Which approximations are provably too low? 8 electrons in 6 orbitals of carbonyl sulfide

Carbonyl sulfide (COS, SMILES O=C=S). It lies along z. Bond lengths in Å: O–C 1.15; C–S 1.54. We keep 8 electrons in 6 localized RHF/6-31G orbitals, and freeze the other 22. Filled in the mean field: 1 = πx(O–C), 2 = πy(O–C), 3 = πx(C–S), 4 = πy(C–S). Empty: 5 = πx*(O–C–S), 6 = πy*(O–C–S).
H = Σ h_pq E_pq + ½ Σ (pq|rs) (E_pq E_rs − δ_qr E_ps), where E_pq = a†_p↑ a_q↑ + a†_p↓ a_q↓. It is defined by these rounded integrals, in millihartree, with h_pq = h_qp and (pq|rs) = (qp|rs) = (rs|pq). Any others are small, and are set to zero.
h11 = −3407, h22 = −3407, h33 = −2614, h44 = −2614, h55 = −2810, h66 = −2810, h13 = −88, h15 = −144, h24 = −88, h26 = −144, h35 = 240, h46 = 240
(11|11) = 644, (11|22) = 589, (11|33) = 249, (11|44) = 244, (11|55) = 475, (11|66) = 446, (22|22) = 644, (22|33) = 244, (22|44) = 249, (22|55) = 446, (22|66) = 475, (33|33) = 429, (33|44) = 388, (33|55) = 345, (33|66) = 326, (44|44) = 429, (44|55) = 326, (44|66) = 345, (55|55) = 498, (55|66) = 460, (66|66) = 498
(12|12) = 28, (13|13) = 15, (15|15) = 127, (16|16) = 12, (24|24) = 15, (25|25) = 12, (26|26) = 127, (34|34) = 21, (35|35) = 76, (36|36) = 7, (45|45) = 7, (46|46) = 76, (56|56) = 19
(11|13) = −10, (11|15) = 124, (11|24) = −7, (11|26) = 106, (11|35) = −100, (11|46) = −91, (22|13) = −7, (22|15) = 106, (22|24) = −10, (22|26) = 124, (22|35) = −91, (22|46) = −100, (33|13) = 7, (33|15) = −54, (33|24) = 8, (33|26) = −47, (33|35) = 43, (33|46) = 32, (44|13) = 8, (44|15) = −47, (44|24) = 7, (44|26) = −54, (44|35) = 32, (44|46) = 43, (55|13) = 26, (55|15) = −19, (55|24) = 21, (55|26) = −13, (55|35) = −81, (55|46) = −70, (66|13) = 21, (66|15) = −13, (66|24) = 26, (66|26) = −19, (66|35) = −70, (66|46) = −81
(12|16) = 9, (12|25) = 9, (12|34) = 3, (12|36) = −5, (12|45) = −5, (12|56) = 15, (13|15) = −36, (13|24) = 12, (13|26) = −29, (13|35) = −18, (13|46) = −14, (14|16) = −4, (14|25) = −4, (15|24) = −29, (15|26) = 104, (16|23) = −4, (16|25) = 12, (16|34) = −3, (16|56) = −3, (23|25) = −4, (24|26) = −36, (24|35) = −14, (24|46) = −18, (25|34) = −3, (25|56) = −3, (34|36) = 6, (34|45) = 6, (34|56) = 10, (35|46) = 61, (36|45) = 7, (36|56) = −5, (45|56) = −5

Which of several standard estimates of the lowest singlet level are too high, and which too low? A trial state can show that one is too high, but only a lower bound that one is too low. The answer is for this Hamiltonian, not the real molecule. The exact low levels and their states were computed first, by diagonalization. No proof relies on them, but they were used to pose the problem, and help to choose where to start and when to stop. A ket such as |222ud0⟩ is the normalized, spin-adapted configuration with those occupations n1, n2, …, where u and d are single electrons that raise and lower the running spin by ½ (Condon–Shortley phases, creators in orbital order). Numbers are shown rounded, so 0.00 need not be exactly zero, and bounds are rounded outwards. Any number whose inputs aren't all shown comes from unrounded values, and a list of the lowest or largest may stop within a tie.

Setting up
E₁ ≤ E₂ ≤ … are the levels of H on the 105 singlet configurations of 8 electrons.
Measure energies from ⟨222200|H|222200⟩ = −14244. The mean field of |222200⟩, F_pq = h_pq + Σ_r n_r [(pq|rr) − ½(pr|rq)], has F11 = −642, F22 = −642, F33 = −459, F44 = −459, F55 = 152, F66 = 152, F13 = −89 and F24 = −89, with the rest at most 1 in size.
The lowest diagonal energies:
  |222200⟩ at 0
  ⟨222ud0|H|222ud0⟩ = F55 − F44 − (44|55) + 2(45|45) = 152 + 459 − 326 + 2·7 = 299 (πy(C–S) → πx*)
  ⟨22u20d|H|22u20d⟩ = F66 − F33 − (33|66) + 2(36|36) = 152 + 459 − 326 + 2·7 = 299 (πx(C–S) → πy*)

The estimates (all computed, from |222200⟩)
  MP2: −66.5
  Epstein–Nesbet second order: −159²/1165 − 127²/1084 − 127²/1084 − … = −93.0
  Davidson's correction: CISD gives −70.90 with the weight 0.945 on |222200⟩, and (2 − 0.945) times that is −74.8
  linearized CCSD: −75.3
  CCSD: −71.00
  CCSD(T): −79.18

A trial state for E₁
Let ψ be the normalized lowest state in a trial space of selected configurations, with the mean μ (an upper bound), the residual r = (H − μ)ψ and the variance σ² = |r|². Select |222200⟩. Then μ = 0.0 and σ² = 96400.

To second order, E₁ ≈ −92. So try to prove E₁ < −66.5, which takes an upper bound on E₁.

Improving the trial state for E₁
Adding a configuration f, with residual r and Δ = H_ff − μ, should lower μ by the second-order gain √(Δ²/4 + r²) − Δ/2 ≈ r²/Δ. Each addition cancels its share of σ², but brings new residuals.
Candidates to add:
  |222002⟩: r = 76, Δ = 921, gain 6.2, share 6%
  |22uudd⟩ (πx(C–S) πy(C–S) → πx* πy*): r = −93.5, Δ = 937, gain 9.2, share 9%
  |220220⟩: r = 76, Δ = 921, gain 6.2, share 6%
  |202202⟩ (πy(O–C)² → πy*²): r = 127, Δ = 1084, gain 15, share 17%
  |uu22dd⟩ (πx(O–C) πy(O–C) → πx* πy*): r = −159, Δ = 1165, gain 21, share 26%
  |ud22ud⟩: r = −116, Δ = 981, gain 14, share 14%
  |022220⟩ (πx(O–C)² → πx*²): r = 127, Δ = 1084, gain 15, share 17%
This step's goal is to bring the upper bound on E₁ below −66.6. Steps of up to six configurations were tried, but the best of each size falls short of that, so settle for a smaller one. Add all but |222002⟩ and |220220⟩, the best five of these for μ. Then μ = −55.76 and σ² = 28900.
Candidates to add:
  |222002⟩: r = 0.980·76 − 0.091·106 − 0.090·15 = 63.5, Δ = 977, gain 4.1, share 14%
  |22udud⟩: r = −0.980·68 + 0.091·120 + 0.080·12 = −55, Δ = 907, gain 3.3, share 10%
  |220220⟩: r = 0.980·76 − 0.091·106 − 0.090·15 = 63.5, Δ = 977, gain 4.1, share 14%
  |u022d2⟩: r = 0.090·321 + 0.0874·322 + 0.080·169 = 71, Δ = 2004, gain 2.5, share 17%
  |0u222d⟩: r = 0.090·321 + 0.0874·322 + 0.080·169 = 71, Δ = 2004, gain 2.5, share 17%
This step's goal is to bring the upper bound on E₁ below −66.6. Steps of fewer configurations were tried first, but the best of each size falls short of that. Add |222002⟩, |22udud⟩ and |220220⟩, the best three of these for μ. Then μ = −67.06 and σ² = 21600.

Hence E₁ ≤ −67, which is below −66.5. So MP2 is too high.

To second order, E₁ ≈ −81. So try to prove E₁ < −71, which takes an upper bound on E₁.

Improving the trial state for E₁
The largest |r| are 70 on |u022d2⟩, 70 on |0u222d⟩ and 45 on |002222⟩. Add all above 50, which takes the trial space from nine to 11 configurations. Then μ = −71.9 and σ² = 9740.

Hence E₁ ≤ −71.9, which is below −71. So CCSD is too high.

To second order, E₁ ≈ −80. So try to prove E₁ < −74.8, which takes an upper bound on E₁.

Improving the trial state for E₁
The largest |r| are 45 on |22u0d2⟩, 45 on |220u2d⟩ and 25 on |2u220d⟩. This step's goal is to bring the upper bound on E₁ below −74.9. Of the cuts on |r| that were tried (30 and 20), take the highest that meets the goal. Add all above 20, which takes the trial space from 11 to 15 configurations. Then μ = −75.86 and σ² = 5510.

Hence E₁ ≤ −75.8, which is below −75.3. So Davidson's correction and linearized CCSD are too high.

To second order, E₁ ≈ −80. So try to prove E₁ > −93, which takes a lower bound on E₁.

A lower bound on E₁
The bootstrap bounds an operator from below by writing it, at fixed electron number and spin, as a constant plus spin-summed squares |O|² = O†O of combinations of aa, a†a† or a†a (the P, Q and G conditions). Its certificates are checked exactly but not printed. The bootstrap of H itself gives E₁ ≥ −83.8. In |222200⟩ the squares add up to 83.8, with 61 from densities, 4 from spin densities, 18 from hole pairs and the rest from electron pairs. That includes 43 from 172|E_15 + E_26 + 0.3(n1 − 2) + 0.3(n2 − 2) + 0.2E_51 + …|² and 18 from 113|E_35 + E_46 + 0.3(n3 − 2) + 0.3(n4 − 2) + 0.2E_53 + …|².

Hence E₁ ≥ −83.8, which is above −93. So Epstein–Nesbet second order is too low.

To second order, E₁ ≈ −80.1. So try to prove E₁ < −79.18, which takes an upper bound on E₁.

Improving the trial state for E₁
The largest |r| are 19 on |u2du2d⟩, 19 on |uu2dd2⟩ and 19 on |uud22d⟩. Add all above 10, and then any whose new residuals are above it, which takes the trial space from 15 to 38 configurations. Then μ = −80.27 and σ² = 427.

Hence E₁ ≤ −80.2, which is below −79.18. So CCSD(T) is too high.

Result
E₁ lies in [−83.8, −80.2], which bounds each estimate's error:
  MP2, at −66.46: [13.7, 17.4], too high
  Epstein–Nesbet second order, at −93.01: [−12.9, −9.2], too low
  Davidson's correction, at −74.81: [5.3, 9.0], too high
  linearized CCSD, at −75.34: [4.8, 8.5], too high
  CCSD, at −71.002: [9.19, 12.80], too high
  CCSD(T), at −79.182: [1.01, 4.62], too high
Diagonalization gives E₁ = −80.68 (computed).

A second case: 8 electrons in 6 orbitals of carbonyl sulfide with its O–C–S angle at 125°

Carbonyl sulfide (COS, SMILES O=C=S), with its O–C–S angle set to 125°. It lies in the xy plane. Bond lengths in Å: O–C 1.15; C–S 1.54. We keep 8 electrons in 6 localized RHF/6-31G orbitals, and freeze the other 22. Filled in the mean field: 1 = σ(C–S), 2 = πz(O–C), 3 = πz(C–S), 4 = π(C–S). Empty: 5 = πz*(O–C–S), 6 = σ*(C–S).
Now H has these integrals:
h11 = −4013, h22 = −3022, h33 = −2954, h44 = −3009, h55 = −2854, h66 = −2761, h14 = −36, h16 = −78, h23 = −164, h25 = 178, h35 = 130, h46 = 130
(11|11) = 680, (11|22) = 350, (11|33) = 426, (11|44) = 433, (11|55) = 470, (11|66) = 538, (22|22) = 650, (22|33) = 262, (22|44) = 265, (22|55) = 473, (22|66) = 291, (33|33) = 430, (33|44) = 390, (33|55) = 346, (33|66) = 414, (44|44) = 444, (44|55) = 336, (44|66) = 417, (55|55) = 498, (55|66) = 400, (66|66) = 503
(12|12) = 10, (13|13) = 43, (14|14) = 53, (15|15) = 37, (16|16) = 107, (23|23) = 15, (24|24) = 2, (25|25) = 123, (26|26) = 5, (34|34) = 24, (35|35) = 74, (36|36) = 24, (45|45) = 12, (46|46) = 35, (56|56) = 27
(11|14) = −16, (11|16) = 65, (11|23) = 40, (11|25) = −86, (11|35) = −48, (11|46) = −52, (22|14) = −2, (22|16) = 57, (22|23) = −11, (22|25) = 125, (22|35) = −94, (22|46) = −29, (33|14) = 16, (33|16) = −31, (33|23) = 5, (33|25) = −46, (33|35) = 43, (33|46) = −2, (44|14) = 27, (44|16) = −23, (44|23) = 7, (44|25) = −40, (44|35) = 28, (44|46) = −8, (55|14) = −22, (55|16) = 80, (55|23) = 26, (55|25) = −22, (55|35) = −81, (55|46) = −38, (66|14) = −13, (66|16) = 15, (66|23) = 21, (66|25) = −69, (66|35) = 2, (66|46) = −14
(12|13) = 15, (12|15) = −18, (12|24) = −2, (12|26) = 7, (12|36) = 4, (12|45) = 6, (12|56) = −14, (13|15) = −23, (13|24) = −4, (13|26) = 10, (13|34) = 7, (13|36) = −13, (13|45) = 13, (13|56) = −27, (14|16) = −39, (14|23) = −8, (14|25) = 16, (14|35) = 24, (15|24) = 5, (15|26) = −12, (15|34) = 6, (15|36) = −12, (15|45) = −11, (15|56) = 26, (16|23) = 22, (16|25) = −27, (16|35) = −65, (16|46) = −29, (23|25) = −36, (23|35) = −19, (23|46) = −9, (24|26) = −2, (24|45) = −4, (24|56) = 4, (25|35) = 4, (25|46) = 10, (26|34) = −2, (26|36) = 2, (26|45) = 4, (26|56) = −11, (34|36) = −3, (34|45) = 7, (34|56) = 3, (35|46) = 24, (36|45) = 2, (36|56) = 2, (45|56) = −10

Which of several standard estimates of the lowest singlet level are too high, and which too low? A trial state can show that one is too high, but only a lower bound that one is too low. Again the exact levels and states were used to pose the problem, and help to choose where to start, which bounds to try or keep and when to stop.

Setting up
E₁ ≤ E₂ ≤ … are the levels of H on the 105 singlet configurations of 8 electrons.
Measure energies from ⟨222200|H|222200⟩ = −15582. The mean field of |222200⟩ has F11 = −1021, F22 = −645, F33 = −450, F44 = −468, F55 = 150, F66 = 388 and F23 = −91, with the rest at most 3 in size.
The lowest diagonal energies:
  |222200⟩ at 0
  ⟨222ud0|H|222ud0⟩ = F55 − F44 − (44|55) + 2(45|45) = 150 + 468 − 336 + 2·12 = 306 (π → πz*)
  ⟨22u2d0|H|22u2d0⟩ = F55 − F33 − (33|55) + 2(35|35) = 150 + 450 − 346 + 2·74 = 402 (πz(C–S) → πz*)
  |22u20d⟩ at 472

The estimates (all computed, from |222200⟩)
  MP2: −30.5
  Epstein–Nesbet second order: −123²/1092 − 92²/1360 − 74²/892 − … = −44.9
  Davidson's correction: CISD gives −39.85 with the weight 0.968 on |222200⟩, and (2 − 0.968) times that is −41.13
  linearized CCSD: −41.23
  CCSD: −40.26
  CCSD(T): −40.77

A trial state for E₁
Select |222200⟩. Then μ = 0.0 and σ² = 56400.

To second order, E₁ ≈ −45. So try to prove E₁ < −30.5, which takes an upper bound on E₁.

Improving the trial state for E₁
Candidates to add:
  |222002⟩: r = 35, Δ = 1061, gain 1.2, share 2%
  |22uudd⟩: r = −38, Δ = 899.5, gain 1.6, share 3%
  |220220⟩ (πz(C–S)² → πz*²): r = 74, Δ = 892, gain 6.1, share 10%
  |202220⟩ (πz(O–C)² → πz*²): r = 123, Δ = 1092, gain 14, share 27%
  |u2u2dd⟩ (σ πz(C–S) → πz* σ*): r = −92, Δ = 1360, gain 6.2, share 15%
  |u2d2ud⟩: r = 77, Δ = 1258, gain 4.7, share 11%
  |022202⟩ (σ² → σ*²): r = 107, Δ = 2063, gain 5.5, share 20%
This step's goal is to bring the upper bound on E₁ below −30.6. Steps of fewer configurations were tried first, but the best of each size falls short of that. Add all but |222002⟩ and |22uudd⟩, the best five of these for μ. Then μ = −32.7 and σ² = 10200.

Hence E₁ ≤ −32.7, which is below −30.5. So MP2 is too high.

To second order, E₁ ≈ −41.1. So try to prove E₁ > −44.9, which takes a lower bound on E₁.

A lower bound on E₁
Gershgorin's theorem, with positive weights w, comes from a square (w_g c_f ± w_f c_g)² in the amplitudes of each two coupled configurations. Outside a chosen model space, it puts H above the diagonal matrix G_f = H_ff − R_f/w_f, with R_f = Σ |H_fg| w_g over the others outside. If the model space has m configurations, then by min-max level m + 1 is at least the lowest row G_f.
Take an empty model space. Equal weights give:
  |222200⟩: 0 − (123 to |202220⟩ + 107 to |022202⟩ + 92 to |u2u2dd⟩ + 488 to 19 others) = −810
  |222ud0⟩: 306 − (119 to |22ud20⟩ + 107 to |022ud2⟩ + 93 to |u22udd⟩ + 520 to 25 others) = −533
  |22u2d0⟩: 402 − (179.6 to |220220⟩ + 118 to |u2022d⟩ + 107 to |02u2d2⟩ + 912.5 to 29 others) = −915.1
The other 102 rows are at least −431. So E₁ ≥ −916. No weights can lift every row above a configuration's second-order energy, the lowest root of t = H_ff − Σ H_fg²/(H_gg − t), since each neighbour g needs w_g ≥ |H_fg| w_f/(H_gg − t). The lowest root, for |222200⟩, is t = 0 − 123²/(1092 − t) − 92²/(1360 − t) − 74²/(892 − t) − … = −43. To reach a target t, start at w = 1 and keep raising each weight to the first whole number above R_f/(H_ff − t).
Try the target t = −44. 14 rows fall short, the worst needing 810/44 = 18 for |222200⟩, 839/350 = 2.4 for |222ud0⟩ and 1317/446 = 3.0 for |22u2d0⟩. The weights run away, as none can beat −86 (computed), the lowest level outside the model space if every coupling is made negative.

A lower bound on E₂
Bounds on E₂, E₃, E₄ and E₅ were sought with four model spaces from a greedy search, and the one below was picked for a wide gap, favouring fewer states to follow.
Take |222200⟩ as the model space. Equal weights give:
  |222ud0⟩: 306 − (119 to |22ud20⟩ + 107 to |022ud2⟩ + 93 to |u22udd⟩ + 520 to 25 others) = −533
  |22u2d0⟩: 402 − (180 to |220220⟩ + 118 to |u2022d⟩ + 107 to |02u2d2⟩ + 908 to 28 others) = −911
The other 102 rows are at least −431. So E₂ ≥ −911. The lowest root, for |222ud0⟩, is t = 306 − 119²/(852 − t) − 93²/(1305.5 − t) − 91²/(1274.5 − t) − … = 248. The true limit for weights is 100 (computed).
Take the target t = 90, which bisection finds to be the highest multiple of 10 that weights of up to 200 reach. 16 rows fall short, the worst needing 839/216 = 3.9 for |222ud0⟩, 1313/312 = 4.2 for |22u2d0⟩ and 909/419 = 2.2 for |222u0d⟩. The weights settle at 128 for |22u2d0⟩; 58 for |220220⟩; 57 for |2u22d0⟩; 47 for |222u0d⟩; 38 for |2ud220⟩; 34 for |22uudd⟩; 31 for |u2220d⟩; 2 to 30 for 68 more; 1 elsewhere. For example:
  |22u2d0⟩: 402 − (180·58 to |220220⟩ + 73·57 to |2u22d0⟩ + 25300 to 29 others)/128 = 90
  |220220⟩: 892 − (179.6·128 to |22u2d0⟩ + 257·28 to |u2022d⟩ + 16269 to 21 others)/58 = 91
So E₂ ≥ 90. If the first level is E and the second is at least β > μ, then ⟨(H − E)(H − β)⟩ ≥ 0 gives Temple's bound E ≥ μ − σ²/(β − μ), whose last term is the loss. With β = 90, E₁ ≥ −32.7 − 10200/122.7 = −116.

Improving the trial state for E₁
With g = β − μ, Temple's bound should rise by σ²/g − (σ² − r²)/(g + gain) − gain, so the gain itself helps while the variance that is left is above g(g + gain), and hurts after that.
Candidates to add:
  |222002⟩: r = 0.988·35 − 0.047·53 = 32, Δ = 1094, gain 0.94, rise 8.0
  |22uudd⟩: r = −0.988·38.1 + 0.070·41.6 + 0.054·15.6 + 0.052·14 = −33.2, Δ = 932, gain 1.2, rise 8.5
  |22udud⟩: r = −0.988·26 − 0.054·40 + 0.070·18 + 0.052·16 = −25.8, Δ = 889, gain 0.75, rise 5.1
  |220202⟩: r = 0.988·24 + 0.054·42 − 0.047·43 − 0.070·27 + … = 23.1, Δ = 1034, gain 0.52, rise 4.2
  |u22d02⟩: r = 0.988·41 − 0.052·29 − 0.047·24 − 0.054·13 = 37.2, Δ = 1519, gain 0.91, rise 11
  |u2022d⟩: r = −0.0704·257 − 0.052·94 − 0.054·90 = −27.8, Δ = 1885, gain 0.41, rise 6.1
  |ud22ud⟩: r = 0.988·39 − 0.054·102 + 0.11 − 0.052·1.7 + … = 33.1, Δ = 1388, gain 0.79, rise 8.6
  |022220⟩: r = 0.988·37 − 0.070·43 + 0.054·42 − 0.047·27 + … = 34.5, Δ = 1747, gain 0.68, rise 9.4
This step's goal is to lift the lower bound on E₁ above −40.9. Steps of up to six configurations were tried, but the best of each size falls short of that. Add all but |22udud⟩ and |220202⟩, the best six of these for the lower bound. Then μ = −37.4 and σ² = 3570. So E₁ ≥ −37.4 − 3570/127.4 = −65.5. Choosing by gain gives μ = −37.7, σ² = 3830, E₁ ≥ −67.7.
The largest |r| are 23 on |22udud⟩, 22 on |220202⟩ and 18 on |002222⟩. Totals above each cut:
  above 20: two configurations, gain 1.0, share 28%
  above 10: 11 configurations, gain 2.7, share 81%
  above 5: 21 configurations, gain 3.1, share 96%
  above 3: 28 configurations, gain 3.2, share 99%
This step's goal is to lift the lower bound on E₁ above −44.5. Of the cuts on |r| that were tried (20, 10 and 5), take the highest that meets the goal. Add all above 5, and then any whose new residuals are above it, which takes the trial space from 12 to 36 configurations. Then μ = −40.91 and σ² = 105. So E₁ ≥ −40.91 − 105/131 = −41.72.

Hence E₁ ≥ −41.72, which is above −44.9. So Epstein–Nesbet second order is too low.

Hence E₁ ≤ −40.91, which is below −40.77. So CCSD and CCSD(T) are too high.

To second order, E₁ ≈ −40.99. So try to prove E₁ > −41.23, which takes a lower bound on E₁.

Improving the trial state for E₁
The largest |r| are 4.1 on |uu2dd2⟩, 3.8 on |222u0d⟩ and 3.8 on |2ud202⟩. This step's goal is to lift the lower bound on E₁ above −41.22. Of the cuts on |r| that were tried (3 and 2), take the highest that meets the goal. Add all above 3, which takes the trial space from 36 to 42 configurations. Then μ = −40.977 and σ² = 30.4. So E₁ ≥ −40.9768 − 30.43/131 = −41.210.

Hence E₁ ≥ −41.21, which is above −41.23. So linearized CCSD is too low.

To second order, E₁ ≈ −40.99. So try to prove E₁ > −41.13, which takes a lower bound on E₁.

Improving the trial state for E₁
The largest |r| are 2.4 on |202202⟩, 2.3 on |202u2d⟩ and 2.1 on |022022⟩. This step's goal is to lift the lower bound on E₁ above −41.13. Of the cuts on |r| that were tried (2 and 1), take the highest that meets the goal. Add all above 2, which takes the trial space from 42 to 45 configurations. Then μ = −40.984 and σ² = 15.5. So E₁ ≥ −40.984 − 15.5/131 = −41.103.

Hence E₁ ≥ −41.103, which is above −41.13. So Davidson's correction is too low.

Result
E₁ lies in [−41.103, −40.984], which bounds each estimate's error:
  MP2, at −30.48: [10.5, 10.7], too high
  Epstein–Nesbet second order, at −44.87: [−3.9, −3.7], too low
  Davidson's correction, at −41.13: [−0.15, −0.02], too low
  linearized CCSD, at −41.23: [−0.25, −0.12], too low
  CCSD, at −40.26: [0.72, 0.85], too high
  CCSD(T), at −40.77: [0.21, 0.34], too high
Diagonalization gives E₁ = −40.992 (computed).